Magnetization steps of spins 1 on a 2×4 grid

All 8 sites have spin s = 1. H = Σ J Sᵢ·Sⱼ over 10 bonds:
J = 1 on 1–2, 1–5, 2–3, 2–6, 3–4, 3–7, 4–8, 5–6, 6–7, 7–8
Bound the lowest energy E(S) of each total spin. With M the total Sᶻ, which M are provably the ground state's in H − hM?

Bounds on E(S) are rounded outwards (lower ones down, upper ones up), and the largest ε is rounded up. Gaps, steps and percentages come from the printed numbers.

The polarized state has E(8) = 10×1 = 10. A magnon Σ uᵢS⁻ᵢ lowers this by ε if εuᵢ = Σⱼ J sⱼ(uᵢ − uⱼ). Here Σⱼ J sⱼ is 2 on {1,4,5,8} and 3 on {2,3,6,7}, which leads to ε(ε − 2)²(ε − 4)(ε² − 4ε + 2)(ε² − 8ε + 14) = 0. The largest ε is the top root of ε² − 8ε + 14, just under 5.4143. With each spin split into 2s spins 1/2, magnons are bosons whose hard cores and SᶻSᶻ repulsion (J > 0) only raise the energy, so E(8 − k) ≥ 10 − 5.4143k, and ε is the saturation field.

For S = 6, split H − 4M into solvable pieces, whose minima add up to a lower bound. S(A) sums the spins on the sites A, and a ⊗ b → c gives the sizes of two spins and of their sum. M′ is a piece's own M:
  S₁·S₂ − 2M′ is least at 1 ⊗ 1 → 1: −1 − 2×1 = −3; likewise S₃·S₄, S₅·S₆ and S₇·S₈
  S₁·S₅ − 2M′ is least at 1 ⊗ 1 → 1: −1 − 2×1 = −3; likewise S₄·S₈
  S(2,7)·S(3,6) − 2M′ is least at 2 ⊗ 2 → 1: −5 − 2×1 = −7
The pieces' fields total 2×2 = 4 on every site. The sum is −4×3 − 2×3 − 7 = −25, so at M = S, E(S) ≥ −25 + 4S.

A moment bound minimizes ⟨H⟩ requiring only ⟨O†O⟩ ≥ 0 for spin polynomials O of a given degree (at degree 3, scalars and vectors on connected sites), and that S² acts as S(S+1) in the moments used. From degree 2 it also uses two facts about a sector's lowest state: ⟨[H, Sᵢ·Sⱼ×Sₖ]⟩ = 0, and ⟨[O, [H, O]]⟩ ≥ 0 for O = Σ c Sᵢ·Sⱼ. At S = 6 the sizes are 10 (<0.1 s), 128 (0.1 s) and 453 (0.2 s) moments. Certified bounds on E(S), with the pieces retuned for each S:
S | multiplets | magnons ≥ | pieces ≥ | degree 1 ≥ | degree 2 ≥ | degree 3 ≥ | trial ≤
7 | 7 | 4.585 | 4.000 | −3.251 | 4.497 | 4.585 | 4.586
6 | 28 | −0.829 | −1.000 | −7.528 | −0.162 | −0.026 | −0.011
5 | 76 | −6.243 | −5.000 | −11.142 | −4.046 | −3.888 | −3.857
4 | 154 | −11.658 | −9.000 | −14.121 | −7.224 | −7.064 | −7.022
3 | 238 | −17.072 | −11.500 | −16.484 | −9.743 | −9.597 | −9.550
2 | 280 | −22.486 | −13.334 | −18.247 | −11.627 | −11.512 | −11.469
1 | 232 | −27.901 | −14.000 | −19.417 | −12.878 | −12.808 | −12.778
0 | 91 | −33.315 | −14.000 | −20.001 | −13.493 | −13.460 | −13.458

Relative to the spectrum's width, about 10 + 13.458 = 23.458, the worst gaps to the trial energies are 85% for magnons (at S = 0), 8.4% for pieces (at S = 4), 33% for degree 1 (at S = 7), 0.86% for degree 2 (at S = 4) and 0.20% for degree 3 (at S = 3).

M = S is lowest wherever its trial energy − hS is below the lower bound − hS′ of every other spin S′. That proves these steps below saturation:
  M = 0 between h = 0 and −12.808 + 13.458 = 0.65
  M = 1 between h = −12.778 + 13.46 = 0.682 and −11.512 + 12.778 = 1.266
  M = 2 between h = −11.469 + 12.808 = 1.339 and −9.597 + 11.469 = 1.872
  M = 3 between h = −9.55 + 11.512 = 1.962 and −7.064 + 9.55 = 2.486
  M = 4 between h = −7.022 + 9.597 = 2.575 and −3.888 + 7.022 = 3.134
  M = 5 between h = −3.857 + 7.064 = 3.207 and −0.026 + 3.857 = 3.831
  M = 6 between h = −0.011 + 3.888 = 3.877 and 4.585 + 0.011 = 4.596
  M = 7 between h = 4.586 + 0.026 = 4.612 and 10 − 4.586 = 5.414
The widest of these, at 7/8 of the full M, spans 15% of the saturation field. The graph is bipartite, so Lieb–Mattis gives S = 0 at h = 0 without any numerics.